The order of the levels of the Pöschl–Teller well

In the continuum in three dimensions, H = −∇² + V(r) (ħ = 1, mass ½), with V(r) = −110 sech²(r). A level's label starts with its number of radial nodes plus one. In what order do the lowest levels come, and how short a proof does each step have?

Bounds are rounded outwards (lower ones down, upper ones up), and each staircase's heights away from the curve that it bounds, sometimes with an extra margin. Gaps between levels come from the printed numbers.

At a fixed energy ε, the reduced radial function obeys w″ = Qw, with Q = ℓ(ℓ + 1)/r² + (V − ε). By Sturm's theorem its zeros count the sector's levels below ε, and raising Q can only remove zeros. So a staircase above Q can prove that one level is below ε, and a staircase below Q that the next is above. The table lists consecutive levels from a validated integration, with the running number of states, not counting spin. It then gives the gap to the next level, between the middles of their intervals and relative to the lower one's binding energy, a separating ε, and the fewest steps found for the two staircases, with at most 60 each and round radii.

level | E between | states | gap | ε | steps
1s | −81.01 and −80.99 | 1 | 22% | −72 | 4 + 2
1p | −63.38 and −63.37 | 4 | 23% | −56 | 8 + 5
2s | −49.01 and −48.99 | 5 | 3.7% | −48.1 | 47 + 37
1d | −47.18 and −47.17 | 10 | 25% | −41 | 8 + 9
2p | −35.42 and −35.41 | 13 | 8.3% | −33.4 | 33 + 31
1f | −32.48 and −32.47 | 20 | 23% | −29 | 11 + 10
3s | −25.01 and −24.99 | 21 | 6.7% | – | none found
2d | −23.34 and −23.33 | 26 | 17% | −21 | 25 + 13
1g | −19.40 and −19.39 | 35 | – | – | –

Three of these pairs of staircases are written out below. On a step of height ±k², let a be k times its length. Then y = w′/w becomes k(y + k tanh a)/(k + y tanh a) for +k², and k(y − k tan a)/(k + y tan a) for −k². w starts at zero, and the last step adds a zero if it's entered with y < −k. A wall is an infinitely high step, which starts w at zero or ends the count. Each row gives the radius where a step ends, its height (proved in interval arithmetic), a, the new y and the zeros so far. The proof itself uses unrounded a and y.

For 1p < −56, Q = 2/r² + 56 − 110 sech²(r), and a staircase above Q must give at least one zero:
r | height | a | y | zeros
0.105 | wall | – | ∞ | 0
0.195 | 128.7 | 1.021 | 14.73 | 0
0.285 | 2.7 | 0.1479 | 6.464 | 0
0.53 | −20.9 | 1.120 | −0.7606 | 0
0.66 | −12.6 | 0.4615 | −2.827 | 0
0.83 | −0.1 | 0.05376 | −5.480 | 0
1.25 | 26.5 | 2.162 | 12.72 | 1
∞ | 56.1 | – | k ≈ 7.490 | 1

For 2s > −56, Q = 56 − 110 sech²(r), and a staircase below Q must give at most one zero:
r | height | a | y | zeros
0.53 | −54.1 | 3.898 | 7.790 | 1
0.68 | −28.1 | 0.7951 | 0.9545 | 1
0.8 | −15.6 | 0.4740 | −0.9534 | 1
0.97 | −5.5 | 0.3987 | −2.342 | 1
∞ | 7.6 | – | k ≈ 2.757 | 1

For 1d < −41, Q = 6/r² + 41 − 110 sech²(r), and a staircase above Q must give at least one zero:
r | height | a | y | zeros
0.2 | wall | – | ∞ | 0
0.32 | 85.3 | 1.108 | 11.50 | 0
0.42 | 0.2 | 0.04472 | 5.359 | 0
0.68 | −17.5 | 1.088 | −0.7598 | 0
0.8 | −11.1 | 0.3998 | −2.399 | 0
0.96 | −1.5 | 0.1960 | −4.322 | 0
1.25 | 14 | 1.085 | −16.53 | 0
∞ | 41.3 | – | k ≈ 6.427 | 1

For 2p > −41, Q = 2/r² + 41 − 110 sech²(r), and a staircase below Q must give at most one zero:
r | height | a | y | zeros
0.135 | 42.7 | 0.8822 | 9.236 | 0
0.22 | −22.6 | 0.4041 | 3.934 | 0
0.66 | −40.7 | 2.807 | 7.831 | 1
0.77 | −27.7 | 0.5789 | 2.226 | 1
0.86 | −19.6 | 0.3984 | 0.2989 | 1
0.96 | −13 | 0.3606 | −1.028 | 1
1.1 | −5.9 | 0.3401 | −2.220 | 1
1.25 | 3.1 | 0.2641 | −2.618 | 1
∞ | 11.4 | – | k ≈ 3.376 | 1

For 1f < −29, Q = 12/r² + 29 − 110 sech²(r), and a staircase above Q must give at least one zero:
r | height | a | y | zeros
0.24 | wall | – | ∞ | 0
0.35 | 133.5 | 1.271 | 13.53 | 0
0.43 | 29.5 | 0.4345 | 7.801 | 0
0.5 | 2 | 0.09899 | 5.142 | 0
0.57 | −9.5 | 0.2158 | 3.271 | 0
0.77 | −14.7 | 0.7668 | −0.2324 | 0
0.88 | −10.6 | 0.3581 | −1.491 | 0
0.98 | −6.1 | 0.2470 | −2.493 | 0
1.1 | −0.5 | 0.08485 | −3.647 | 0
1.35 | 9.7 | 0.7786 | −6.828 | 0
∞ | 29.7 | – | k ≈ 5.450 | 1

For 3s > −29, Q = 29 − 110 sech²(r), and a staircase below Q must give at most two zeros:
r | height | a | y | zeros
0.42 | −81.1 | 3.782 | 12.08 | 1
0.54 | −63.7 | 0.9577 | 0.2320 | 1
0.81 | −54.3 | 1.990 | 18.06 | 2
0.92 | −31.7 | 0.6193 | 4.274 | 2
1 | −23.1 | 0.3845 | 1.713 | 2
1.1 | −17.2 | 0.4147 | −0.09553 | 2
1.2 | −10.6 | 0.3256 | −1.207 | 2
1.3 | −4.6 | 0.2145 | −1.908 | 2
1.45 | 0.6 | 0.1162 | −2.542 | 2
∞ | 7.2 | – | k ≈ 2.683 | 2